Is there a complete gap above band 1 of a rhombohedral lattice with space group R3̄?

An atom in the infinite continuum has H = −∇² + V with

V = −1.5 [cos(x + z) + cos(y − z) + cos(x − y − z)] − 0.6 [cos(3x − y + z) + cos(2x − 3y − z) + cos(x + 2y − z)].

The coordinates are the phases bᵢ·r of the conventional cell's reciprocal basis, so ∇² = ∂x² + ∂x∂y + ∂y² + 0.75∂z², with energies in units of ħ²b₁²/2m. Reciprocal vectors G = (h, j, l) have integer entries with j + l − h divisible by 3, and |G|² = h² + hj + j² + 0.75l². Bound Δ = min E₂(k) − max E₁(k), over the whole Brillouin zone of the primitive cell. Γ is the point k = 0.

Bounds are rounded outwards (lower ones down, upper ones up), and squared distances are rounded up. Percentages and bounds on Δ come from the printed numbers, unless marked “before rounding” or “by slope”.

Term by term, V ≥ v = −(1.5×3 + 0.6×3) = −6.3. Treated as separate oscillators (uncertified), the wells give Δ ≈ 3.1.

well at (in units of π) | per primitive cell | V | curvatures κ | quanta √(2κ) | lowest level
(0, 0, 0) | 1 | −6.30 | 4.73, 8.55, 8.55 | 3.08, 4.14, 4.14 | −0.62

Symmetry and time reversal leave 1/6 of the zone, a polyhedron with corners (1, −1/2, 1/6), (1, −1/2, −1/6), (1/2, 1/2, 1/6), (1/2, 1/2, −1/6), (1, 0, −1/6), (0, 0, 7/6), (0, 0, −7/6) and (1, 0, −1/2), where |k|² ≤ 19/16. Plane waves up to a cutoff give upper bounds. On the rest H(k) ≥ d(G) = (|G| − |k|max)² − 6.3. If every d exceeds 0.7, subtracting Σ V|G⟩⟨G|V/(d − 0.7) over them (Schur) gives a lower matrix, whose levels below 0.7 are lower bounds at every k. Where a coarse search puts the edges, the two matrices give:

G² up to | waves | least d | E₁ at (1, 0, −1/2) | E₂ at (1/2, 1/2, 0)
4.75 | 25 | (√6.75 − 1.09)² − 6.3 ≈ −4.0 | ≤ −1.27, no lower bound | ≤ 0.13, no lower bound
10 | 75 | (√12 − 1.09)² − 6.3 ≈ −0.7 | ≤ −1.61, no lower bound | ≤ −0.03, no lower bound
16.75 | 135 | (√18.75 − 1.09)² − 6.3 ≈ 4.2 | [−1.713, −1.668] | [−0.082, −0.059]
28 | 287 | (√28.75 − 1.09)² − 6.3 ≈ 11.9 | [−1.6826, −1.6813] | [−0.06750, −0.06699]

With 287 waves, the symmetry points and corners show that Δ ≤ −0.06 + 1.69 = 1.63:

k | levels for V = 0 | E₁ | E₂
Γ | 0, 7/4 (×6) | [−1.82, −1.81] | [0.56, 0.57]
(1/2, 0, 1/2) | 7/16 (×2) | [−1.78, −1.77] | [−0.07, −0.06]
(1/2, 1/2, 0) | 3/4 (×2) | [−1.73, −1.72] | [−0.07, −0.06]
(1, 0, −1/2) | 19/16 (×6) | [−1.69, −1.68] | [0.00, 0.01]
(1, −1/2, 1/6) | 37/48 (×3) | [−1.73, −1.72] | [−0.06, −0.05]
(1, 0, −1/6) | 49/48 (×4) | [−1.70, −1.69] | [0.02, 0.04]

In between, use that H(k) − |k|² is affine in k. Cut the domain into six cells and freeze the lowest state of each centre. Its energy is at least E₁ and convex in k, so the corners prove E₁ ≤ −0.52:

corners | top Ritz value there
(1, −1/2, 1/6), (1/2, 1/2, −1/6), (0, 0, −7/6), (1, 0, −1/2) | −1.26, −1.45, −0.99, −1.50
(1, −1/2, 1/6), (1/2, 1/2, 1/6), (0, 0, 7/6), (0, 0, −7/6) | −1.39, −1.39, −0.82, −0.52
(1, −1/2, 1/6), (1/2, 1/2, 1/6), (1/2, 1/2, −1/6), (0, 0, −7/6) | −1.26, −1.45, −1.56, −0.84
(1, −1/2, 1/6), (1/2, 1/2, 1/6), (1/2, 1/2, −1/6), (1, 0, −1/2) | −1.38, −1.58, −1.60, −1.48
(1, −1/2, 1/6), (1/2, 1/2, 1/6), (1, 0, −1/6), (1, 0, −1/2) | −1.49, −1.49, −1.67, −1.51
(1, −1/2, 1/6), (1, −1/2, −1/6), (0, 0, −7/6), (1, 0, −1/2) | −1.41, −1.61, −0.94, −1.46

For E₂, cut the domain afresh, and in each cell add to the lower matrix a large multiple of the projector on the centre's lowest state. That has rank one, so the least eigenvalue μ is still at most E₂. For any point c, μ − |k − c|² is concave in k, so its least value at the corners bounds the whole cell. With rounded entries this gives E₂ ≥ −1.44:

corners | μ there | c | squared distance to c | least difference
(1, −1/2, 1/6), (1/2, 1/2, −1/6), (0, 0, −7/6), (1, 0, −1/2) | −0.22, −0.18, −0.25, −0.15 | (0.48, −0.19, −0.5) | 0.54, 0.58, 0.51, 0.41 | −0.76
(1, −1/2, 1/6), (1/2, 1/2, 1/6), (0, 0, 7/6), (0, 0, −7/6) | −0.30, −0.30, −0.37, −0.45 | (0, 0, −0.02) | 0.78, 0.78, 1.06, 0.99 | −1.44
(1, −1/2, 1/6), (1/2, 1/2, 1/6), (1/2, 1/2, −1/6), (0, 0, −7/6) | −0.27, −0.20, −0.17, −0.30 | (0.42, −0.05, −0.46) | 0.58, 0.65, 0.42, 0.54 | −0.85
(1, −1/2, 1/6), (1/2, 1/2, 1/6), (1/2, 1/2, −1/6), (1, 0, −1/2) | −0.12, −0.07, −0.08, −0.08 | (0.78, −0.03, −0.02) | 0.20, 0.24, 0.23, 0.23 | −0.32
(1, −1/2, 1/6), (1/2, 1/2, 1/6), (1, 0, −1/6), (1, 0, −1/2) | −0.08, −0.07, 0.01, −0.04 | (0.81, −0.01, 0.02) | 0.20, 0.22, 0.07, 0.25 | −0.29
(1, −1/2, 1/6), (1, −1/2, −1/6), (0, 0, −7/6), (1, 0, −1/2) | −0.16, −0.11, −0.28, −0.18 | (0.47, −0.24, −0.54) | 0.59, 0.32, 0.47, 0.47 | −0.75

Conversely, E₁ ≥ −1.6826 at (1, 0, −1/2) and E₂ ≤ −0.06699 at (1/2, 1/2, 0), so Δ ≤ 1.61561. The slack is the distance to that, as a share of its size. Now bisect the worst cell repeatedly, each half keeping its parent's bound if that is better. Here the corner values and distances aren't rounded. For comparison, the last column uses only that √(E + 6.3) has slope at most 1 in k, with at least as many cells.

cells | max E₁ ≤ | min E₂ ≥ | Δ ≥ | slack | time | Δ ≥, by slope
6 + 6 | −0.52 | −1.43 | −0.91 | 156% | 0.4 s | −8.77
8 + 8 | −0.94 | −0.84 | 0.10 | 94% | 0.6 s | −6.90
40 + 40 | −1.46 | −0.31 | 1.15 | 29% | 4.2 s | −2.73
200 + 200 | −1.650 | −0.103 | 1.547 | 4.2% | 24 s | −0.85
800 + 800 | −1.6803 | −0.0677 | 1.6126 | 0.19% | 79 s | 0.12

So 1.6126 ≤ Δ ≤ 1.61561, and the gap is complete. Before rounding, the cutoff's uncertainty in the two levels behind the upper bound makes up 56% of this interval. The cells that could still hold the edges are too spread out to locate them. The oscillator estimate is about 1.9 times the gap.

The same proof at other depths gives:

V scaled by | max E₁ | min E₂ | Δ
0.25 | [0.65, 0.66] | [0.52, 0.54] | [−0.14, −0.11]
0.5 | [−0.04, −0.02] | [0.44, 0.46] | [0.46, 0.50]
0.75 | [−0.83, −0.80] | [0.22, 0.26] | [1.02, 1.09]
1 | [−1.6826, −1.6803] | [−0.0677, −0.06699] | [1.6126, 1.61561]

The gap opens between 0.25 and 0.5 times this depth.